Is Seidl's plan optimal for four electrons with a softened Coulomb repulsion?

On a continuous line, the unit cells from x = 0 to 9 have constant densities ρ = A 0.65, B 0.55, C 0.5, D 0.55, E 0.65, F 0.45, G 0.3, H 0.2, J 0.15. Pairs at distance d repel with w = 1/√(d² + 4). V is the least mean repulsion of any plan, a joint distribution of the 4 positions with density ρ.

Bounds on V are rounded outwards (lower ones down, upper ones up), and percentages come from the printed numbers. Numbers after “at least” are rounded down, and those after “within” up, as is the constant κ.

With ∫xρ = 14.45 and ∫x²ρ ≈ 73.1333, the mean d² of a pair is at most (2/3)(73.1333 − 208.8025/4) ≈ 13.955, which would need a fixed centre of mass. As w is falling and convex in d², V ≥ 1.415.

The running totals of ρ are 0.65, 1.2, 1.7, 2.25, 2.9, 3.35, 3.65, 3.85, 4. Seidl's plan puts particles where they reach t, t + 1, t + 2 and t + 3, for t uniform in (0, 1), moving linearly through
t | positions | repulsion, at the unrounded positions
0 | 0, 1.64, 3.55, 5.22 | 1.800
0.2 | 0.31, 2, 3.91, 5.67 | 1.776
0.25 | 0.38, 2.1, 4, 5.78 | 1.770
0.35 | 0.54, 2.3, 4.15, 6 | 1.761
0.65 | 1, 2.9, 4.62, 7 | 1.683
0.7 | 1.09, 3, 4.69, 7.25 | 1.661
0.85 | 1.36, 3.27, 4.92, 8 | 1.604
0.9 | 1.45, 3.36, 5, 8.33 | 1.578
1 | 1.64, 3.55, 5.22, 9 | 1.526
Integrating over t gives V ≤ 1.702061. The plan would be optimal if w were convex in d, but w is concave below d ≈ 1.41. The tangent at d = 2.55 stays under w down to 0, and using it on that stretch makes w convex and gives V ≥ 1.684469. The two differ because neighbours come within 1.64.

A plan on cell centres becomes a continuous one, with the same distances, when all particles slide together across their cells. This one gives V ≤ 1.727:
probability | cells | d | repulsion, rounded
0.15 | ABDF | 1, 3, 5, 2, 4, 2 | 0.4472 + 0.2774 + 0.1857 + 0.3536 + 0.2236 + 0.3536 = 1.8411
0.1 | ACDF | 2, 3, 5, 1, 3, 2 | 0.3536 + 0.2774 + 0.1857 + 0.4472 + 0.2774 + 0.3536 = 1.8949
0.05 | ACEF | 2, 4, 5, 2, 3, 1 | 0.3536 + 0.2236 + 0.1857 + 0.3536 + 0.2774 + 0.4472 = 1.8411
0.3 | ACEG | 2, 4, 6, 2, 4, 2 | 0.3536 + 0.2236 + 0.1581 + 0.3536 + 0.2236 + 0.3536 = 1.6661
0.05 | ACEH | 2, 4, 7, 2, 5, 3 | 0.3536 + 0.2236 + 0.1374 + 0.3536 + 0.1857 + 0.2774 = 1.5313
0.05 | BBEF | 0, 3, 4, 3, 4, 1 | 0.5000 + 0.2774 + 0.2236 + 0.2774 + 0.2236 + 0.4472 = 1.9492
0.15 | BDEH | 2, 3, 6, 1, 4, 3 | 0.3536 + 0.2774 + 0.1581 + 0.4472 + 0.2236 + 0.2774 = 1.7373
0.05 | BDEJ | 2, 3, 7, 1, 5, 4 | 0.3536 + 0.2774 + 0.1374 + 0.4472 + 0.1857 + 0.2236 = 1.6249
0.1 | BDFJ | 2, 4, 7, 2, 5, 3 | 0.3536 + 0.2236 + 0.1374 + 0.3536 + 0.1857 + 0.2774 = 1.5313

For a lower bound, take any plan and round each coordinate up or down at random, independently and without bias, to a mesh of spacing h. That adds a variance of h²/6 on average, so if w″ ≤ κ the repulsion rises by at most κh²/6 for each pair, or κh² in all. Here w″ peaks at d² = 6, and κ = 0.0253 suffices. Whatever the plan, each cell's weight goes equally to its ends, giving node occupations m. So for any potential u on the nodes, the rounded plan costs at least the mesh bound, Σmu + min(repulsion − Σu), minimized over all their configurations. For h = 1, with an optimal u rounded:
x = 0, 1, 2, 3, 4, 5, 6, 7, 8, 9: m = 0.325, 0.6, 0.525, 0.525, 0.6, 0.55, 0.375, 0.25, 0.175, 0.075; u = 0.216, 0.391, 0.556, 0.61, 0.637, 0.566, 0.391, 0.233, 0.099, 0
Rounded down, Σmu is 1.8326 and the minimum is −0.1349, with particles at 1, 3, 5 and 8.

Finer meshes, with upper bounds from sliding plans across cells of side h (the best of which stands for V in gap/V), give
h | nodes | mesh bound | κh², rounded up | V ≥ | V ≤ | gap/V | time
1 | 10 | 1.697 | 0.026 | 1.671 | 1.727 | 3.3% | 0.02 s
1/2 | 19 | 1.7020 | 0.0064 | 1.6956 | 1.7078 | 0.72% | 0.04 s
1/4 | 37 | 1.70207 | 0.00159 | 1.70048 | 1.70337 | 0.17% | 0.1 s
1/8 | 73 | 1.70200 | 0.00040 | 1.70160 | 1.70237 | 0.045% | 1 s
1/16 | 145 | 1.702006 | 0.000099 | 1.701907 | 1.702114 | 0.012% | 13 s

The best of these bounds are 1.701907 ≤ V ≤ 1.702061, so Seidl's plan is within 0.0091%, but not proved optimal. Changing the range in w = 1/√(d² + s), and taking the better of the mesh h = 1/8 and the bounds from Seidl's plan:
s | V ≥ | V ≤ | Seidl's plan | which is
0.25 | 2.2138 | 2.2139 | 2.2139 | optimal, as the tangent at d = 0.64 leaves w unchanged at all its distances
1 | 2.0644 | 2.0645 | 2.0645 | optimal, as the tangent at d = 1.28 leaves w unchanged at all its distances
9 | 1.39485 | 1.39517 | 1.40008 | too high by at least 0.35%
36 | 0.86935 | 0.86944 | 0.87409 | too high by at least 0.53%